Envelope bounds from Coulomb and oscillator tangents

(a) A particle in two dimensions has H = −∇² + V with V = r/2 − 4/(r + 4) (ħ²/2m = 1). E(n, ℓ) is the level with n radial nodes and angular momentum ℓ. Enclose E(0, 0), E(0, 2) and E(2, 1).
(b) As in (a), with V = 2r − 4/(r + 4).
(c) As in (a), with V = 4r − 4/(r + 4).

Bounds are rounded outwards (lower ones down, upper ones up). Percentage gaps come from the rounded numbers as printed.

(a) Here V′ = 1/2 + 4/(r + 4)², and
  (r²V′)′ = 32r/(r + 4)³ + r ≥ 0
  (V′/r)′ = −4(3r + 4)/(r²(r + 4)³) − 1/(2r²) ≤ 0
So V is convex in −1/r and concave in r². It lies above each tangent A − Z/r, with levels A − Z²/(2n + 2ℓ + 1)², and below each tangent B + ω²r², with levels B + ω(4n + 2ℓ + 2).

E(0, 0). The best Coulomb contact solves r³V′ = 1/2, near r = 0.909. At r = 1, Z = r²V′ = 33/50 and A = V + rV′ = 9/25, so E ≥ 9/25 − (33/50)² = −189/2500 > −0.08. For the oscillator r³V′ = 2 near 1.47. At r = 3/2, ω² = V′/(2r) = 51/242 and B = V − rV′/2 = −437/968, so E ≤ −437/968 + 2√(51/242) < 0.47.

E(0, 2). The best Coulomb contact solves r³V′ = 25/2, near r = 2.77. At r = 8/3, Z = r²V′ = 944/225 and A = V + rV′ = 173/75, so E ≥ 173/75 − (944/1125)² > 1.60. For the oscillator r³V′ = 18 near 3.15. At r = 3, ω² = V′/(2r) = 19/196 and B = V − rV′/2 = 11/196, so E ≤ 11/196 + 6√(19/196) = 11/196 + 3√19/7 < 1.93.

E(2, 1). The best Coulomb contact solves r³V′ = 49/2, near r = 3.50. At r = 7/2, Z = r²V′ = 12593/1800 and A = V + rV′ = 1447/450, so E ≥ 1447/450 − (1799/1800)² > 2.21. For the oscillator r³V′ = 72 near 5.08. At r = 5, ω² = V′/(2r) = 89/1620 and B = V − rV′/2 = 221/324, so E ≤ 221/324 + 12√(89/1620) < 3.50.

The bounds, and their gap as a share of the state's kinetic energy, are
level | lower | upper | numerical (uncertified) | kinetic energy (uncertified) | gap
E(0, 0) | −0.08 | 0.47 | 0.340 | 0.424 | 130%
E(0, 2) | 1.60 | 1.93 | 1.833 | 0.883 | 37%
E(2, 1) | 2.21 | 3.50 | 3.210 | 1.31 | 98%

(b) Here V′ = 2 + 4/(r + 4)², and
  (r²V′)′ = 32r/(r + 4)³ + 4r ≥ 0
  (V′/r)′ = −4(3r + 4)/(r²(r + 4)³) − 2/r² ≤ 0
So V is convex in −1/r and concave in r².

E(0, 0). The best Coulomb contact solves r³V′ = 1/2, near r = 0.611. At r = 2/3, Z = r²V′ = 428/441 and A = V + rV′ = 284/147, so E ≥ 284/147 − (428/441)² > 0.99. For the oscillator r³V′ = 2 near 0.974. At r = 1, ω² = V′/(2r) = 27/25 and B = V − rV′/2 = 3/25, so E ≤ 3/25 + 2√(27/25) = 3/25 + 6√3/5 < 2.20.

E(0, 2). The best Coulomb contact solves r³V′ = 25/2, near r = 1.81. At r = 7/4, Z = r²V′ = 27489/4232 and A = V + rV′ = 3447/529, so E ≥ 3447/529 − (27489/21160)² > 4.82. For the oscillator r³V′ = 18 near 2.04. At r = 2, ω² = V′/(2r) = 19/36 and B = V − rV′/2 = 11/9, so E ≤ 11/9 + 6√(19/36) = 11/9 + √19 < 5.59.

E(2, 1). The best Coulomb contact solves r³V′ = 49/2, near r = 2.27. At r = 7/3, Z = r²V′ = 37142/3249 and A = V + rV′ = 9676/1083, so E ≥ 9676/1083 − (5306/3249)² > 6.26. For the oscillator r³V′ = 72 near 3.26. At r = 3, ω² = V′/(2r) = 17/49 and B = V − rV′/2 = 113/49, so E ≤ 113/49 + 12√(17/49) = 113/49 + 12√17/7 < 9.38.

The bounds, and their gap as a share of the state's kinetic energy, are
level | lower | upper | numerical (uncertified) | kinetic energy (uncertified) | gap
E(0, 0) | 0.99 | 2.20 | 1.935 | 0.966 | 125%
E(0, 2) | 4.82 | 5.59 | 5.386 | 2.09 | 37%
E(2, 1) | 6.26 | 9.38 | 8.724 | 3.18 | 98%

(c) Here V′ = 4 + 4/(r + 4)², and
  (r²V′)′ = 32r/(r + 4)³ + 8r ≥ 0
  (V′/r)′ = −4(3r + 4)/(r²(r + 4)³) − 4/r² ≤ 0
So V is convex in −1/r and concave in r².

E(0, 0). The best Coulomb contact solves r³V′ = 1/2, near r = 0.492. At r = 1/2, Z = r²V′ = 85/81 and A = V + rV′ = 260/81, so E ≥ 260/81 − (85/81)² = 13835/6561 > 2.10. For the oscillator r³V′ = 2 near 0.782. At r = 3/4, ω² = V′/(2r) = 3016/1083 and B = V − rV′/2 = 427/722, so E ≤ 427/722 + 2√(3016/1083) < 3.93.

E(0, 2). The best Coulomb contact solves r³V′ = 25/2, near r = 1.45. At r = 3/2, Z = r²V′ = 1125/121 and A = V + rV′ = 1388/121, so E ≥ 1388/121 − (225/121)² > 8.01. For the oscillator r³V′ = 18 near 1.63. At r = 5/3, ω² = V′/(2r) = 1788/1445 and B = V − rV′/2 = 2188/867, so E ≤ 2188/867 + 6√(1788/1445) < 9.20.

E(2, 1). The best Coulomb contact solves r³V′ = 49/2, near r = 1.81. At r = 5/3, Z = r²V′ = 29800/2601 and A = V + rV′ = 11128/867, so E ≥ 11128/867 − (29800/18207)² > 10.15. For the oscillator r³V′ = 72 near 2.60. At r = 5/2, ω² = V′/(2r) = 692/845 and B = V − rV′/2 = 721/169, so E ≤ 721/169 + 12√(692/845) < 15.13.

The bounds, and their gap as a share of the state's kinetic energy, are
level | lower | upper | numerical (uncertified) | kinetic energy (uncertified) | gap
E(0, 0) | 2.10 | 3.93 | 3.525 | 1.50 | 122%
E(0, 2) | 8.01 | 9.20 | 8.899 | 3.27 | 36%
E(2, 1) | 10.15 | 15.13 | 14.145 | 5.00 | 99.6%